A two-dimensional donor in a disc with a harmonic potential: local-energy bounds

In effective atomic units, H = −½∇² − 1/r + 0.005r² acts in the 2D continuum region r < 6, with ψ = 0 at r = 6. States go as e^(imφ). Bound E, the lowest level with m = 1, from both sides. Levels are counted within that sector.

Bounds, including intermediate ones, are rounded outwards (lower ones down, upper ones up). Gaps and shortfalls come from the printed numbers.

The term 0.005r² is at least 0. Removing the wall at r = 6 lowers every level, to the Coulomb level n = 1 + 1/2 = 3/2, so E ≥ −1²/(2·1.5²) ≥ −0.2223. The tangent 1/r ≤ (1/2)/r² + 1/2 turns the empty cavity's Bessel order 1 into 0. That function's first positive zero exceeds 2.404, so E ≥ 2.404²/72 − 1/2 ≥ −0.4198.

Put r = 6x and write the radial function as r f(x). On 0 < x < 1,
  Hf = [−25x f″ − 75f′ − (300 − 324x³)f]/(1800x).
The boundary condition is f(1) = 0. If f > 0 inside, E lies between the extremes of the local energy e = Hf/f (Barta). For e to stay finite, f needs f′(0) = −4f(0) (the cusp) and f″(1) = −3f′(1).

For f = a₀ + a₁x + a₂x² + a₃x³ that means 4a₀ + a₁ = 0, a₀ + a₁ + a₂ + a₃ = 0 and 3a₁ + 8a₂ + 15a₃ = 0, so f = 7 − 28x + 33x² − 12x³ = (1 − x)(7 − 21x + 12x²). It has a zero between 0 and 1/2, since f(1/2) = −1/4, and gives no bound.

Degree 6 allows:
  f = (1 − x)(30 − 90x + 129x² − 107x³ + 50x⁴ − 10x⁵) = 30 − 120x + 219x² − 236x³ + 157x⁴ − 60x⁵ + 10x⁶,
  f′ = −120 + 438x − 708x² + 628x³ − 300x⁴ + 60x⁵,
  f″ = 438 − 1416x + 1884x² − 1200x³ + 300x⁴,
  1800x·Hf = −7800x + 22800x² − 13680x³ − 33480x⁴ + 76956x⁵ − 79464x⁶ + 50868x⁷ − 19440x⁸ + 3240x⁹,
  e = (−650 + 1250x + 110x² − 2680x³ + 3733x⁴ − 2889x⁵ + 1350x⁶ − 270x⁷)/(4500 − 13500x + 19350x² − 16050x³ + 7500x⁴ − 1500x⁵).
Expand both polynomials in x^j(1 − x)^(7 − j):
j | numerator | denominator | ratio
0 | −650 | 4500 | −0.1444
1 | −3300 | 18000 | −0.1833
2 | −6040 | 32850 | −0.1839
3 | −6130 | 35700 | −0.1717
4 | −3637 | 24300 | −0.1497
5 | −1570 | 10200 | −0.1539
6 | −449 | 2550 | −0.1761
7 | −46 | 300 | −0.1533
The denominators are positive, so f has no other zero and e is a weighted mean of the ratios. Rows 2 and 0 prove −0.1839 ≤ E ≤ −0.1444. Subdivision sharpens that to −0.1734 ≤ E ≤ −0.1444, with e least near x = 0.36.

Degree 9 does better:
  f = (1 − x)(244 − 732x + 1102x² − 1147x³ + 987x⁴ − 718x⁵ + 395x⁶ − 137x⁷ + 22x⁸) = 244 − 976x + 1834x² − 2249x³ + 2134x⁴ − 1705x⁵ + 1113x⁶ − 532x⁷ + 159x⁸ − 22x⁹,
  f′ = −976 + 3668x − 6747x² + 8536x³ − 8525x⁴ + 6678x⁵ − 3724x⁶ + 1272x⁷ − 198x⁸,
  f″ = 3668 − 13494x + 25608x² − 34100x³ + 33390x⁴ − 22344x⁵ + 8904x⁶ − 1584x⁷,
  1800x·Hf = −74000x + 293175x² − 526644x³ + 535451x⁴ − 229884x⁵ − 224676x⁶ + 533016x⁷ − 545670x⁸ + 367212x⁹ − 172368x¹⁰ + 51516x¹¹ − 7128x¹²,
  e = (−74000 + 219175x − 307469x² + 227982x³ − 1902x⁴ − 226578x⁵ + 306438x⁶ − 239232x⁷ + 127980x⁸ − 44388x⁹ + 7128x¹⁰)/(439200 − 1317600x + 1983600x² − 2064600x³ + 1776600x⁴ − 1292400x⁵ + 711000x⁶ − 246600x⁷ + 39600x⁸).
Expand both polynomials in x^j(1 − x)^(10 − j):
j | numerator | denominator | ratio
0 | −74000 | 439200 | −0.16849
1 | −520825 | 3074400 | −0.16941
2 | −1664894 | 9889200 | −0.16835
3 | −3221470 | 19074600 | −0.16889
4 | −4144460 | 24418800 | −0.16972
5 | −3700582 | 21753000 | −0.17012
6 | −2322392 | 13703400 | −0.16948
7 | −1025494 | 6051600 | −0.16946
8 | −306608 | 1805400 | −0.16983
9 | −55977 | 331200 | −0.16901
10 | −4866 | 28800 | −0.16896
Rows 5 and 2 prove −0.17012 ≤ E ≤ −0.16835. Subdivision sharpens that to −0.16961 ≤ E ≤ −0.16848, with e least near x = 0.65.

The next level in the sector is Δ ≈ 0.456 higher. Polynomials fitted to flatten e about a numerical solution's energy, checked exactly, give:
degree | lower | upper | gap/Δ | seconds
5 | −0.203 | −0.112 | 0.20 | 0.006
7 | −0.1710 | −0.1672 | 0.0083 | 0.01
9 | −0.169243 | −0.169145 | 2.1e-4 | 0.01
11 | −0.1691961 | −0.1691939 | 4.8e-6 | 0.02
14 | −0.1691950127 | −0.1691950076 | 1.1e-8 | 0.04

At E ≈ −0.1692 the eigenfunction's series begins 1 − 4x + 7.52x² − 9.27x³ + 8.99x⁴ − 7.79x⁵, and f/244 begins 1 − 4x + 7.52x² − 9.22x³ + 8.75x⁴ − 6.99x⁵. The printed f of degree 9 has ⟨r⟩ ≈ 2.364, against 2.365 for the eigenfunction (both uncertified). Its bounds are 0.0025 Δ apart, while its mean energy is only 2.9e-7 Δ above E (from unrounded values). The comparison bounds fall short of the best upper bound by 0.12 Δ (free atom) and 0.55 Δ (inverse-square tangent).

The sector's lowest level of H + g/r is concave in g, with slope ⟨1/r⟩. Local-energy bounds put it above −0.1173 at g = 0.1, above −0.2240 at g = −0.1 and below −0.1691 at g = 0. The two chords give 0.518 ≤ ⟨1/r⟩ ≤ 0.549.